Raising a lower bound a few Pauli strings at a time: 3 electrons in 3 orbitals of BeAs at 1.72 Å

BeAs, with its nuclei 1.72 Å apart along z. We keep 3 electrons in 3 localized ROHF/def2-TZVP orbitals of the doublet, and freeze the other 34. Filled in the mean field: 1 = πx(Be–As). Half filled: 2 = πy(Be–As). Empty: 3 = πx*(Be–As).

Let a_p and b_p remove an up and a down electron from orbital p, and E_pq = a_p†a_q + b_p†b_q. Then H = Σ h_pq E_pq + ½ Σ (pq|rs) (E_pq E_rs − δ_qr E_ps) is defined by these rounded integrals, with h_pq = h_qp and (pq|rs) = (qp|rs) = (rs|pq). Any others are set to zero. That can drop small repulsion integrals. With that and the rounding, this H is only a model of the active space. Energies are in millihartree.
h11 = −938, h22 = −945, h33 = −654, h13 = 51
(11|11) = 342, (11|22) = 313, (11|33) = 303, (22|22) = 354, (22|33) = 281, (33|33) = 323
(12|12) = 17, (13|13) = 68, (23|23) = 7
(11|13) = −27, (22|13) = −26, (33|13) = 21
(12|23) = −4

Number the spin orbitals so that c_p = a_p and c_(p+3) = b_p. The Jordan–Wigner transformation gives each a qubit, with c_j = Z_1⋯Z_(j−1)(X_j + iY_j)/2, so that its occupation is (1 − Z_j)/2. Then H is this sum:
−1431.25 + 96.75 Z1 + 93 Z2 − 27 Z3 + 96.75 Z4 + 93 Z5 − 27 Z6 + 74 Z1Z2 + 58.75 Z1Z3 + 85.5 Z1Z4 + 78.25 Z1Z5 + 75.75 Z1Z6 + 5.5 Y1Y3 + 5.5 X1X3 + 68.5 Z2Z3 + 78.25 Z2Z4 + 88.5 Z2Z5 + 70.25 Z2Z6 + 75.75 Z3Z4 + 70.25 Z3Z5 + 80.75 Z3Z6 + 74 Z4Z5 + 58.75 Z4Z6 + 5.5 Y4Y6 + 5.5 X4X6 + 68.5 Z5Z6 + 12 Y1Z2Y3 + 12 X1Z2X3 + 12 Y4Z5Y6 + 12 X4Z5X6 + 6.75 Z1Y4Z5Y6 + 6.75 Z1X4Z5X6 + 4.25 Y1Y2Y4Y5 + 4.25 Y1Y2X4X5 − Y1Y2Y5Y6 − Y1Y2X5X6 + 6.75 Y1Z2Y3Z4 + 6.5 Y1Z2Y3Z5 − 5.25 Y1Z2Y3Z6 + 4.25 X1X2Y4Y5 + 4.25 X1X2X4X5 − X1X2Y5Y6 − X1X2X5X6 + 6.75 X1Z2X3Z4 + 6.5 X1Z2X3Z5 − 5.25 X1Z2X3Z6 + 6.5 Z2Y4Z5Y6 + 6.5 Z2X4Z5X6 − Y2Y3Y4Y5 − Y2Y3X4X5 + 1.75 Y2Y3Y5Y6 + 1.75 Y2Y3X5X6 − X2X3Y4Y5 − X2X3X4X5 + 1.75 X2X3Y5Y6 + 1.75 X2X3X5X6 − 5.25 Z3Y4Z5Y6 − 5.25 Z3X4Z5X6 + 17 Y1Z2Y3Y4Z5Y6 + 17 Y1Z2Y3X4Z5X6 + 17 X1Z2X3Y4Z5Y6 + 17 X1Z2X3X4Z5X6

E₀ is the lowest energy of this finite-basis H for N↑ = 2 up and N↓ = 1 down electrons. ⟨H⟩ is linear in the moments, the expectation values of Pauli strings. As H is real, we can take the state to be real. Then strings with an odd number of Y's have moment zero, and so do those that change N↑ by an odd number. Minimizing ⟨H⟩ over all values of the moments that meet a chosen set of necessary conditions is a semidefinite program, and gives a lower bound (the moment or sum-of-squares hierarchy, or bootstrap).

The conditions that we impose are:
- Box bounds: every moment is within ±1.
- The square O†O has ⟨O†O⟩ ≥ 0 for every real combination O of the operators in a chosen basis, so that their moment matrix ⟨A†B⟩ is positive semidefinite. The basis can hold 1 and any string that is quadratic in the fermions: a single Z, or X or Y on each of two qubits with Z's between them, times i if it has one Y. The matrix has two blocks: mixed, for those that change N↑ by one, and same-spin, for the others. A moment enters the program when it first appears in H or in a condition, so a larger basis can bring new unknowns. So we test a candidate on the known part of its matrix, leaving out the operators whose products with it are new moments.
- Sum rules: ⟨(2N↑ − 4)P⟩ = ⟨(2N↓ − 2)P⟩ = 0 for every operator P that the basis can hold, where 2N↑ = 3 − Z1 − Z2 − Z3 and 2N↓ = 3 − Z4 − Z5 − Z6.

This H is small enough to diagonalize, so we do that first. To make a trial state, we take the main kets of the exact lowest state, and optimize and round their amplitudes. This trial state, which we don't normalize, gives an upper bound. Its kets give the qubits in order, with Z = 1 on 0 and Z = −1 on 1.
ψ = 50|110100⟩ + 7|011001⟩ + 2|110001⟩ + |101010⟩
Its energy is U ≈ −1879.616, and its correlation energy, counted from its first ket, is 9.6. By the gap we mean U minus the lower bound, and by a gain or loss a rise or fall of the lower bound. We also use E₀ to judge our progress and decide when to stop.

We start with these operators in the basis:
Block same-spin: 1, Z1, Z2, Z3, Z4, Z5, Z6
The bound is then −2066.0.

At each step we look for single operators or small groups that would rule out the current minimizer, and shortlist them, mainly by cheap estimates that use ψ. We try each candidate by solving again, and keep the one that raises the bound most per operator. Those that we show or work through are picked afterwards: the winner, and a sample that favours large gains and violations. Choices are made before rounding, and ties or very near ties are broken arbitrarily. Gains, losses and computed bounds follow from the rounded gaps, so a very small gain or loss shows as zero. Moments, matrix entries, weights and other diagnostics are each rounded from unrounded values, so they can disagree in the last digits, or show as zero when small. Numbers are computed in floating point unless they are called proved. Proved bounds are rounded outwards, and the windows between them come from the printed numbers, as do percentages. By the minimizer we mean the optimal moments, taken near their analytic centre if they aren't unique.

In tables, O combines the new operators, and perhaps some already in the basis, so that its square has a negative average at the minimizer.

Steps 1 and 2, showing only what we keep:
step | gap | add | O | ⟨O†O⟩ | in ψ | gain
1 | 186.4 | Y1Z2Y3 | Y1Z2Y3 + Z4 + 1 | −3.0 | 1.0 | 36.6
2 | 149.8 | Y4Z5Y6 | Z1 + Y4Z5Y6 + 1 | −3.0 | 1.1 | 35.4

The dual solution is a certificate: it writes ⟨H⟩ as the bound plus nonnegative terms, such as weighted squares. A term's slack is its value in ψ, so the slacks add up to the gap and show where the bound, or ψ, falls short. In a tight certificate, an operator's square can therefore have a large weight only if the operator nearly annihilates ψ. A certificate's split into squares isn't unique, so squares that we quote in different places can come from different splits.

Step 3. The gap is 114.4. We try 22 candidates, and show 7.
(a) The minimizer has ⟨Y1Z2Y3Y4Z5Y6⟩ = −1 (−0.27 in ψ; coefficient 17 in ⟨H⟩, counting every term with this moment) and ⟨Z1⟩ = −1.00. For O = Y1Z2Y3 + 0.7 iX1Z2Y3 + 0.7 Y4Z5Y6,
⟨O†O⟩ = 1.98 + 1.4⟨Z1⟩ + 1.4⟨Y1Z2Y3Y4Z5Y6⟩ = 1.98 − 1.40 − 1.40 = −0.82, against 0.25 in ψ.
Adding iX1Z2Y3 gains 14.0.
(b) The minimizer has ⟨Z6⟩ = 1.00. For O = Y4Z5Y6 + 0.7 Y1Z2Y3 − 0.7 iY4Z5X6,
⟨O†O⟩ = 1.98 + 1.4⟨Y1Z2Y3Y4Z5Y6⟩ − 1.4⟨Z6⟩ = 1.98 − 1.40 − 1.40 = −0.82, against 0.25 in ψ.
Adding iY4Z5X6 gains 14.1.
Gains from other candidates: iY1X2, Y1Y2 and X4X5 → 3.7; X1Z2X3 → 11.1; X4Z5X6 → 11.1; Y1Z2Z3Y4, iX1Z2Z3Y4 and X2Z3Z4X5 → 4.1; Y1Z2Z3Z4Y5, iX1Z2Z3Z4Y5 and X2Z3X4 → 4.1.
We keep iY4Z5X6. To see why iY4Z5X6 and Y4Z5Y6 go together, note that iY4Z5X6|110100⟩ = Y4Z5Y6|110100⟩. So this ket of ψ is annihilated by iY4Z5X6 − Y4Z5Y6. Its square averages to 0.083 in ψ, against 1.0 for iY4Z5X6 alone. The new certificate has iY4Z5X6 in the square of Y4Z5Y6 − 0.93 iY4Z5X6 − 0.66 Z6 + 0.91 + …, with weight 37.

Step 4. The gap is 100.3. We try 22 candidates, and show 8.
Terms with most slack, taking at most one from each block: 17(1 + ⟨Y1Z2Y3X4Z5X6⟩) has 12; 17(1 + ⟨X1Z2X3Y4Z5Y6⟩) has 12; 17(1 + ⟨X1Z2X3X4Z5X6⟩) has 12.
(a) The minimizer has ⟨Y1Y2Y4Y5⟩ = −1 (0.00 in ψ; coefficient 4.25 in ⟨H⟩) and ⟨Z1⟩ = −1.00. For O = Y1Z2Z3Z4Y5 + 0.7 iX1Z2Z3Z4Y5 − 0.7 X2Z3X4,
⟨O†O⟩ = 1.98 + 1.4⟨Z1⟩ + 1.4⟨Y1Y2Y4Y5⟩ = 1.98 − 1.40 − 1.40 = −0.82, against 0.63 in ψ.
Adding Y1Z2Z3Z4Y5, iX1Z2Z3Z4Y5 and X2Z3X4 would constrain ⟨Y1Y2Y4Y5⟩, whose box-bound term has slack 4. They gain 3.9.
(b) The minimizer has ⟨X1Z2X3Z6⟩ = 1 (0.01 in ψ; coefficient −5.25 in ⟨H⟩), ⟨X1Z2X3Y4Z5Y6⟩ = −1 (−0.27 in ψ; coefficient 17 in ⟨H⟩), ⟨Z1Z3⟩ = −1.00, ⟨Y1Z2Y3Z6⟩ = 0.02 and ⟨Y1Z2Y3Y4Z5Y6⟩ = −0.14. For O = X1Z2X3 − 0.6 Z6 − 0.5 Y1Z2Y3 + 0.5 Y4Z5Y6,
⟨O†O⟩ = 1.86 − 1.2⟨X1Z2X3Z6⟩ + ⟨Z1Z3⟩ + ⟨X1Z2X3Y4Z5Y6⟩ + 0.6⟨Y1Z2Y3Z6⟩ − 0.5⟨Y1Z2Y3Y4Z5Y6⟩ = 1.86 − 1.20 − 1.00 − 1.00 + 0.01 + 0.07 = −1.26, against 0.72 in ψ.
Adding X1Z2X3 would constrain ⟨X1Z2X3Y4Z5Y6⟩, ⟨X1Z2X3Z6⟩ and ⟨X1Z2X3Z4⟩, whose box-bound terms have slack 12 + 12 + 0 = 24. It gains 23.5.
Gains from other candidates: Y1Y2, X1X2 and X4X5 → 8.0; Y1Y2, X1X2 and Y5Y6 → 2.0; iY1Z2X3 → 0.8; X4Z5X6 → 15.4; iY1Z2Z3X4, X1Z2Z3X4 and iX2Z3Z4Y5 → 3.9; Y1Z2Z3Y4, iX1Z2Z3Y4 and X2Z3Z4X5 → 3.9.
We keep X1Z2X3.

Step 5. The gap is 76.8. We try 22 candidates.
The off-diagonal moments that lower the minimizer's energy most, relative to ψ, are ⟨Y1Z2Y3X4Z5X6⟩ = −1 (−0.27 in ψ; coefficient 17 in ⟨H⟩), ⟨X1Z2X3X4Z5X6⟩ = −1 (−0.27 in ψ; coefficient 17 in ⟨H⟩), ⟨Z1X4Z5X6⟩ = −1 (−0.08 in ψ; coefficient 6.75 in ⟨H⟩) and ⟨Z3X4Z5X6⟩ = 1 (0.08 in ψ; coefficient −5.25 in ⟨H⟩).
As a check, we then solve for each operator not yet in block same-spin, with these gains: iY1X2 → 0.0; Y1Y2 → 0.0; iY1Z2X3 → 5.2; X1X2 → 0.0; iX1Y2 → 0.0; iX1Z2Y3 → 5.2; iY2X3 → 0.0; Y2Y3 → 0.0; X2X3 → 0.0; iX2Y3 → 0.0; iY4X5 → 0.0; Y4Y5 → 0.0; X4X5 → 0.0; iX4Y5 → 0.0; X4Z5X6 → 20.2; iX4Z5Y6 → 0.0; iY5X6 → 0.0; Y5Y6 → 0.0; X5X6 → 0.0; iX5Y6 → 0.0.
The best of these is also the best of our candidates. We keep X4Z5X6. Note that X4Z5X6|110100⟩ = iY4Z5X6|110100⟩. So this ket of ψ is annihilated by X4Z5X6 − iY4Z5X6. Its square averages to 0.085 in ψ, against 1.0 for X4Z5X6 alone. The new certificate has X4Z5X6 in the square of iY4Z5X6 − 0.93 X4Z5X6 − 0.93 Y4Z5Y6 − 0.49 X1Z2X3 + …, with weight 19, and its cross terms with X4Z5X6 supply all of the coefficient 17 of ⟨X1Z2X3X4Z5X6⟩ in ⟨H⟩.

Step 6. The gap is 56.6. We try 23 candidates, and show 8.
Terms with most slack: the square of iY4Z5X6 − 0.97 X4Z5X6 − 0.92 Y4Z5Y6 − 1.02 + … with weight 17 has 18; 4.3(1 + ⟨Y1Y2Y4Y5⟩) has 4.3.
Off the diagonal, the energy is lowered most by ⟨Y1Z2Y3X4Z5X6⟩ = −0.99 (−0.27 in ψ; coefficient 17 in ⟨H⟩), ⟨X1Z2X3X4Z5X6⟩ = −0.99 (−0.27 in ψ; coefficient 17 in ⟨H⟩), ⟨Y1Y2Y4Y5⟩ = −1 (0.00 in ψ; coefficient 4.25 in ⟨H⟩) and ⟨Y1Y2X4X5⟩ = −1 (0.00 in ψ; coefficient 4.25 in ⟨H⟩).
The minimizer has ⟨Y1Y2X4X5⟩ = −1 (0.00 in ψ; coefficient 4.25 in ⟨H⟩) and ⟨Z1⟩ = −1.00. For O = Y1Z2Z3Y4 + 0.7 iX1Z2Z3Y4 − 0.7 X2Z3Z4X5,
⟨O†O⟩ = 1.98 + 1.4⟨Z1⟩ + 1.4⟨Y1Y2X4X5⟩ = 1.98 − 1.40 − 1.40 = −0.82, against 0.63 in ψ.
Adding Y1Z2Z3Y4, iX1Z2Z3Y4 and X2Z3Z4X5 would constrain ⟨Y1Y2X4X5⟩, whose box-bound term has slack 4. They gain 4.1.
Other candidates:
add | O | ⟨O†O⟩ | in ψ | gain
iY1Z2X3 | X1Z2X3 − 0.7 iY1Z2X3 + 0.7 X4Z5X6 | −0.80 | 0.25 | 22.1
iX1Z2Y3 | Y1Z2Y3 + 0.7 iX1Z2Y3 + 0.7 X4Z5X6 | −0.80 | 0.25 | 22.1
iY1Z2Z3X4, X1Z2Z3X4, iX2Z3Z4Y5 | iY1Z2Z3X4 − 0.7 X1Z2Z3X4 + 0.7 iX2Z3Z4Y5 | −0.82 | 0.63 | 4.1
iY1Z2Z3X4, Y2Z3Z4Y5, iX2Z3Z4Y5 | iX2Z3Z4Y5 + 0.7 iY1Z2Z3X4 + 0.7 Y2Z3Z4Y5 | −0.80 | 0.58 | 3.5
Y1Z2Z3Z4Y5, iX1Z2Z3Z4Y5, X2Z3X4 | Y1Z2Z3Z4Y5 + 0.7 iX1Z2Z3Z4Y5 − 0.7 X2Z3X4 | −0.82 | 0.63 | 4.1
iY2Z3Z4Z5X6, X2Z3Z4Z5X6, Y3Z4Y5 | X2Z3Z4Z5X6 − 0.7 iY2Z3Z4Z5X6 − 0.7 Y3Z4Y5 | −0.80 | 0.58 | 1.5
iY2Z3Z4Z5X6, X2Z3Z4Z5X6, iX3Z4Y5 | iY2Z3Z4Z5X6 − 0.7 X2Z3Z4Z5X6 + 0.7 iX3Z4Y5 | −0.80 | 0.58 | 1.5
We keep iY1Z2X3. Note that iY1Z2X3|110100⟩ = X1Z2X3|110100⟩. So this ket of ψ is annihilated by iY1Z2X3 − X1Z2X3. Its square averages to 0.077 in ψ, against 1.0 for iY1Z2X3 alone. The new certificate has iY1Z2X3 in the square of iY1Z2X3 − 0.54 Y1Z2Y3 − 0.54 X1Z2X3 + 0.03 Z1 + …, with weight 45, and its cross terms with iY1Z2X3 supply 2.8 of the coefficient 12 of ⟨X1Z2X3⟩ in ⟨H⟩.

Step 7. The gap is 34.5. We try 22 candidates, and show 5.
Terms with most slack: 4.3(1 + ⟨Y1Y2Y4Y5⟩) has 4.3; 4.3(1 + ⟨Y1Y2X4X5⟩) has 4.3; 4.3(1 + ⟨X1X2Y4Y5⟩) has 4.3.
Off the diagonal, the energy is lowered most by ⟨Y1Y2Y4Y5⟩ = −1 (0.00 in ψ; coefficient 4.25 in ⟨H⟩), ⟨Y1Y2X4X5⟩ = −1 (0.00 in ψ; coefficient 4.25 in ⟨H⟩), ⟨X1X2Y4Y5⟩ = −1 (0.00 in ψ; coefficient 4.25 in ⟨H⟩) and ⟨X1X2X4X5⟩ = −1 (0.00 in ψ; coefficient 4.25 in ⟨H⟩).
Gains from some candidates: Y2Y3, Y5Y6 and X5X6 → 2.2; X2X3, Y5Y6 and X5X6 → 2.2; iY1Z2Z3X4, Y2Z3Z4Y5 and iX2Z3Z4Y5 → 3.6; Y1Z2Z3Y4, iY2Z3Z4X5 and X2Z3Z4X5 → 3.6; iY2Z3Z4X5, X2Z3Z4X5 and iX3Z4Z5Y6 → 1.5.
A larger group can help where its members can't. So when progress is slow, we may also add many of a block's operators at once, and repeatedly drop those that the certificate needs least. Of the groups along the way that are small enough for one step (never over 14) and keep over 15% of the gain that the pruning starts with, we take the one that gains most per operator. Blocks that lack fewer than four operators are left out. A dash means that the operators added gain too little to be worth pruning, or that pruning left no such group.
block | missing operators | gain from all | group left by pruning | its gain | per operator
same-spin | 18 | 30.5 | Y1Y2, X1X2, Y2Y3, X2X3, iX2Y3, Y4Y5, X4X5, iX4Y5, Y5Y6, X5X6 | 28.4 | 2.8
mixed | 36 | 34.5 | iY1Z2Z3Z4X5, iX1Z2Z3Z4Y5, iY2Z3X4, Y2Z3Y4, X2Z3X4, iX2Z3Y4 | 7.7 | 1.3
We keep Y1Y2, X1X2, Y2Y3, X2X3, iX2Y3, Y4Y5, X4X5, iX4Y5, Y5Y6 and X5X6.

If a square averages to −v at the minimizer, forcing it up to zero should raise the bound by about kv²/2, where k is its stiffness. A new operator often gains more than that, since it allows other squares too. One extra solve gives the stiffness of every square: 1/k = gᵀ(∇²Φ)⁻¹g, where g is the gradient of that average with respect to the independent moments, and Φ = −μ Σ log det is the interior-point solver's barrier, summed over the blocks and scalar inequalities, at the central path's point with μ = gap/200. These estimates can be a poor guide, so we leave them out at steps where box bounds account for much of the gap.

Step 8. The gap is 6.14. We try 13 candidates, and show 8.
(a) The minimizer has ⟨Y1Z2Y3X4Z5X6⟩ = −0.42 (−0.27 in ψ; coefficient 17 in ⟨H⟩) and ⟨Z6⟩ = 0.958. For O = X3Z4Z5X6 + 0.9 iX3Z4Z5Y6 − 0.4 Y1Z2Z3Y4,
⟨O†O⟩ = 1.97 − 1.8⟨Z6⟩ + 0.8⟨Y1Z2Y3X4Z5X6⟩ = 1.970 − 1.724 − 0.336 = −0.090, against 0.025 in ψ.
Adding Y1Z2Z3Y4, X3Z4Z5X6 and iX3Z4Z5Y6 would give the enlarged matrix the lowest eigenvalue −0.047, whose eigenvector's square has stiffness 570, which suggests a gain of 0.63. They gain 0.60.
(b) For O = iY1Z2Z3Z4Z5X6 − 0.9 Y1Z2Z3Z4Z5Y6 + 0.4 iX3Y4,
⟨O†O⟩ = 1.97 − 1.8⟨Z6⟩ + 0.8⟨Y1Z2Y3X4Z5X6⟩ = 1.970 − 1.724 − 0.336 = −0.090, against 0.025 in ψ.
Adding iY1Z2Z3Z4Z5X6, Y1Z2Z3Z4Z5Y6 and iX3Y4 would give eigenvalue −0.047 and stiffness 570, so we expect 0.63. They gain 0.60.
Gains from other candidates: iY1X2 → 0.01; iY1X2 and iX1Y2 → 0.02; iY2X3 → 0.22; iY4X5 → 0.01; iX4Z5Y6 → 1.68; X1Z2Z3Z4Z5X6, iX1Z2Z3Z4Z5Y6 and Y3Y4 → 0.03.
We keep iX4Z5Y6. Note that iX4Z5Y6|110100⟩ = −X4Z5X6|110100⟩. So this ket of ψ is annihilated by iX4Z5Y6 + X4Z5X6. Its square averages to 0.083 in ψ, against 1.0 for iX4Z5Y6 alone. The new certificate has iX4Z5Y6 in the square of X4Z5X6 + 0.98 iX4Z5Y6 + 0.4 iY4Z5X6 − 0.38 Y4Z5Y6 + …, with weight 37.

Step 9. The gap is 4.46. We try 7 candidates, and show 5.
Terms with most slack: the square of iY1Z2X3 − 0.91 X1Z2X3 + 0.82 Z6 − 1.39 + … with weight 12 has 2.4.
Off the diagonal, the energy is lowered most by ⟨Y1Z2Y3Y4Z5Y6⟩ = −0.34 (−0.27 in ψ; coefficient 17 in ⟨H⟩), ⟨Y1Z2Y3X4Z5X6⟩ = −0.34 (−0.27 in ψ; coefficient 17 in ⟨H⟩) and ⟨X1Z2X3Y4Z5Y6⟩ = −0.33 (−0.27 in ψ; coefficient 17 in ⟨H⟩).
add | lowest eigenvector of the enlarged matrix | eigenvalue −v | eigenvector's square in ψ | k | kv²/2 | gain
iX1Y2 | 0.6 X1X2 − 0.5 iX2Y3 − 0.4 iX1Y2 − 0.3 X2X3 + … | −0.011 | 0.031 | 52 | <0.01 | 0.01
iX1Z2Y3 | 0.6 Y1Z2Y3 + 0.5 iX1Z2Y3 + 0.3 Z4 + 0.3 + … | −0.0031 | 0.062 | 2200 | 0.01 | 0.04
iY2X3 | 0.7 X2X3 − 0.5 iY2X3 + 0.3 Y5Y6 + 0.3 X5X6 + … | −0.061 | 0.012 | 210 | 0.39 | 0.30
iY5X6 | 0.6 X2X3 + 0.5 Y5Y6 − 0.5 Y2Y3 − 0.4 iY5X6 + … | −0.024 | 0.047 | 6.1 | <0.01 | 0.00
iX5Y6 | 0.6 X2X3 + 0.5 X5X6 − 0.5 Y2Y3 + 0.4 iX5Y6 + … | −0.024 | 0.046 | 6.1 | <0.01 | 0.00
We keep iY2X3. Note that iY2X3|110100⟩ = X2X3|110100⟩. So this ket of ψ is annihilated by iY2X3 − X2X3. Its square averages to 0.002 in ψ, against 1.0 for iY2X3 alone. The new certificate has iY2X3 in the square of X2X3 − iY2X3 − 0.79 iX2Y3 − 0.79 Y2Y3 + …, with weight 26.

Step 10. The gap is 4.16. We try 7 candidates, and show 5.
Gains from some candidates: iX1Y2 → 0.00; iX1Z2Y3 → 0.04; iY4X5 → 0.02; iY5X6 and iX5Y6 → 0.00; iX5Y6 → 0.00.
We again try pruning whole blocks.
block | missing operators | gain from all | group left by pruning | its gain | per operator
same-spin | 6 | 0.16 | iY1X2, iX1Y2, iX1Z2Y3 | 0.13 | 0.043
mixed | 36 | 4.13 | Y1Z2Z3Z4Y5, iX1Z2Z3Z4Y5, iY2Z3X4, X2Z3X4 | 1.04 | 0.26
We keep Y1Z2Z3Z4Y5, iX1Z2Z3Z4Y5, iY2Z3X4 and X2Z3X4.

Step 11. The gap is 3.12. We try 12 candidates, and show 7.
Off the diagonal, the energy is lowered most by ⟨Y1Z2Y3Y4Z5Y6⟩ = −0.34 (−0.27 in ψ; coefficient 17 in ⟨H⟩), ⟨Y1Z2Y3X4Z5X6⟩ = −0.34 (−0.27 in ψ; coefficient 17 in ⟨H⟩) and ⟨X1Z2X3Y4Z5Y6⟩ = −0.33 (−0.27 in ψ; coefficient 17 in ⟨H⟩).
add | eigenvector | −v | in ψ | k | kv²/2 | gain
iX1Y2 | 0.6 X1X2 − 0.4 iX1Y2 − 0.3 Y2Y3 − 0.3 X2X3 + … | −0.0043 | 0.0095 | 54 | <0.01 | 0.00
iX1Z2Y3 | 0.6 Y1Z2Y3 + 0.5 iX1Z2Y3 + 0.3 Z4 + 0.3 + … | −0.0023 | 0.055 | 2800 | 0.01 | 0.03
iY4X5 | 0.5 X4X5 + 0.4 iX4Y5 − 0.4 Y4Y5 + 0.3 iY4X5 + … | −0.015 | 0.0084 | 5600 | 0.63 | 0.24
iY5X6 | 0.6 X4X5 + 0.5 Y1Y2 + 0.5 X1X2 + 0.2 iY5X6 + … | −0.0037 | 0.027 | 96 | <0.01 | 0.00
iY1Z2Z3Z4X5, X1Z2Z3Z4X5 | 0.5 iY1Z2Z3Z4X5 − 0.5 Y1Z2Z3Z4Y5 − 0.5 X1Z2Z3Z4X5 − 0.5 iX1Z2Z3Z4Y5 | −0.035 | 0 | 78 | 0.05 | 0.06
Y2Z3Y4, iX2Z3Y4 | 0.5 iY2Z3X4 − 0.5 Y2Z3Y4 − 0.5 X2Z3X4 − 0.5 iX2Z3Y4 | −0.034 | 0 | 150 | 0.09 | 0.15
iX3Z4Y5 | 0.7 iY2Z3X4 − 0.7 X2Z3X4 + 0.2 Y1Z2Z3Z4Y5 − 0.08 iX3Z4Y5 + … | −0.0062 | 0.0067 | 4700 | 0.09 | 0.11
We keep iY4X5.

Step 12. The gap is 2.878. We try 14 candidates.
Terms with most slack: the square of iY1Z2X3 + 0.93 Z6 − 0.86 X1Z2X3 − 1.67 + … with weight 8.6 has 2.2.
As a check, we then solve for each operator not yet in block same-spin, with these gains: iY1X2 → 0.002; iX1Y2 → 0.002; iX1Z2Y3 → 0.023; iY5X6 → 0.000; iX5Y6 → 0.000.
And for each not yet in block mixed: iY1Z2Z3X4 → 0.000; Y1Z2Z3Y4 → 0.000; iY1Z2Z3Z4X5 → 0.000; iY1Z2Z3Z4Z5X6 → 0.000; Y1Z2Z3Z4Z5Y6 → 0.000; X1Z2Z3X4 → 0.000; iX1Z2Z3Y4 → 0.000; X1Z2Z3Z4X5 → 0.000; X1Z2Z3Z4Z5X6 → 0.000; iX1Z2Z3Z4Z5Y6 → 0.000; Y2Z3Y4 → 0.000; iY2Z3Z4X5 → 0.000; Y2Z3Z4Y5 → 0.000; iY2Z3Z4Z5X6 → 0.000; Y2Z3Z4Z5Y6 → 0.000; iX2Z3Y4 → 0.000; X2Z3Z4X5 → 0.000; iX2Z3Z4Y5 → 0.000; X2Z3Z4Z5X6 → 0.000; iX2Z3Z4Z5Y6 → 0.000; iY3X4 → 0.000; Y3Y4 → 0.000; iY3Z4X5 → 0.129; Y3Z4Y5 → 0.152; iY3Z4Z5X6 → 0.000; Y3Z4Z5Y6 → 0.000; X3X4 → 0.000; iX3Y4 → 0.000; X3Z4X5 → 0.129; iX3Z4Y5 → 0.152; X3Z4Z5X6 → 0.000; iX3Z4Z5Y6 → 0.000.
The best of these is also the best of our candidates. We keep Y3Z4Y5. The new certificate has Y3Z4Y5 in the square of X2Z3X4 − iY2Z3X4 − 0.23 iX1Z2Z3Z4Y5 + 0.08 Y3Z4Y5 + …, with weight 17.

Step 13. The gap is 2.726. We try 12 candidates, and show 6.
Gains from some candidates: iY1X2 → 0.002; iX1Y2 → 0.002; iX1Z2Y3 → 0.020; iY1Z2Z3Z4X5 and X1Z2Z3Z4X5 → 0.044; Y2Z3Y4 and iX2Z3Y4 → 0.046; iY2Z3Z4Z5X6 and X2Z3Z4Z5X6 → 0.000.
We again try pruning whole blocks.
block | missing operators | gain from all | group left by pruning | its gain | per operator
same-spin | 5 | 0.077 | iY1X2, iX1Y2, iX1Z2Y3 | 0.077 | 0.026
mixed | 31 | 2.700 | – | – | –
We keep iY1X2, iX1Y2 and iX1Z2Y3.

Step 14. The gap is 2.649. We try 15 candidates, and show 4.
Gains from some candidates: iY1Z2Z3Z4X5 and X1Z2Z3Z4X5 → 0.048; Y2Z3Y4, iY2Z3Z4Z5X6 and X2Z3Z4Z5X6 → 0.007; Y2Z3Y4 and iX2Z3Y4 → 0.041; iX2Z3Y4 → 0.006.
We again try pruning whole blocks.
block | missing operators | gain from all | group left by pruning | its gain | per operator
mixed | 31 | 2.623 | Y1Z2Z3Y4, X1Z2Z3X4, iX1Z2Z3Y4, iY3Z4Z5X6, Y3Z4Z5Y6 | 1.221 | 0.244
We keep Y1Z2Z3Y4, X1Z2Z3X4, iX1Z2Z3Y4, iY3Z4Z5X6 and Y3Z4Z5Y6.

Step 15. The gap is 1.428. We try 26 candidates, and show 7.
Terms with most slack: the square of Z3 − 0.79 X4Z5X6 + 0.73 Z6 − 0.9 + … with weight 17 has 1.09.
The minimizer has ⟨Z3Z6⟩ = 0.87 (1.00 in ψ), ⟨Z3⟩ = 0.946, ⟨Z6⟩ = 0.951, ⟨Y1Z2X3X4Z5Y6⟩ = −0.29 and ⟨Y1Z2Y3X4Z5X6⟩ = −0.29. For O = iY3Z4Z5X6 − 0.6 Y3Z4Z5Y6 + 0.5 X3Z4Z5X6 − 0.3 Y1Z2Z3Y4,
⟨O†O⟩ = 1.7 − 1.2⟨Z6⟩ − ⟨Z3⟩ + 0.6⟨Z3Z6⟩ + 0.36⟨Y1Z2X3X4Z5Y6⟩ + 0.3⟨Y1Z2Y3X4Z5X6⟩ = 1.700 − 1.141 − 0.946 + 0.522 − 0.104 − 0.087 = −0.056, against 0.0057 in ψ.
Adding X3Z4Z5X6 would give eigenvalue −0.041 and stiffness 1000, so we expect 0.84. It gains 1.033.
Gains from other candidates: iY1Z2Z3Z4Z5X6 and X1Z2Z3Z4Z5X6 → 0.165; X1Z2Z3Z4Z5X6 and iX1Z2Z3Z4Z5Y6 → 0.157; Y2Z3Y4 and iX2Z3Y4 → 0.025; iX3Y4 → 0.130; X3Z4Z5X6 and iX3Z4Z5Y6 → 1.261; iX3Z4Z5Y6 → 0.936.
We keep X3Z4Z5X6. The new certificate has X3Z4Z5X6 in the square of iY3Z4Z5X6 − 0.63 Y3Z4Z5Y6 + 0.49 X3Z4Z5X6 − 0.38 Y1Z2Z3Y4 + …, with weight 32, and its cross terms with X3Z4Z5X6 supply 12 of the coefficient 17 of ⟨Y1Z2Y3X4Z5X6⟩ in ⟨H⟩.

With 33 operators added, the bound is −1880.011 and the gap is 0.395. We stop here to keep the program small.

Gains from completing one block: same-spin → 0.000; mixed → 0.369.
Putting every allowed operator into the basis would leave a gap of 0.026.

The sum-of-squares certificate for the conditions that we chose, rounded to rational numbers and verified in exact arithmetic, proves E₀ ≥ −1880.011. These are some of its main squares:
weight | operator | slack
168 | Y1Y2 + iY1X2 + 0.99 iX1Y2 − 0.99 X1X2 + … | 0.0002
49 | Y1Z2Y3 + 0.92 iX1Z2Y3 + 0.66 Y4Z5Y6 − 0.53 iY4Z5X6 + … | 0.116
32 | iY3Z4Z5X6 − 0.63 Y3Z4Z5Y6 + 0.49 X3Z4Z5X6 − 0.38 Y1Z2Z3Y4 + … | 0.080
21 | iY4Z5X6 − Y4Z5Y6 − 0.52 Z1 − 0.37 Z6 + … | 0.020
13 | X2Z3X4 − iY2Z3X4 − 0.31 iX1Z2Z3Z4Y5 − 0.31 Y1Z2Z3Z4Y5 + … | 0.114
8.4 | X2X3 − iY2X3 − 0.57 X1X2 + 0.49 iX1Y2 + … | 0.036

With the trial state, we have proved −1880.011 ≤ E₀ ≤ −1879.615, a window of 0.396, or 4.1% of ψ's correlation energy. Our earlier diagonalization gave E₀ ≈ −1879.642, so the lower bound is off by 0.369 and the upper by 0.027.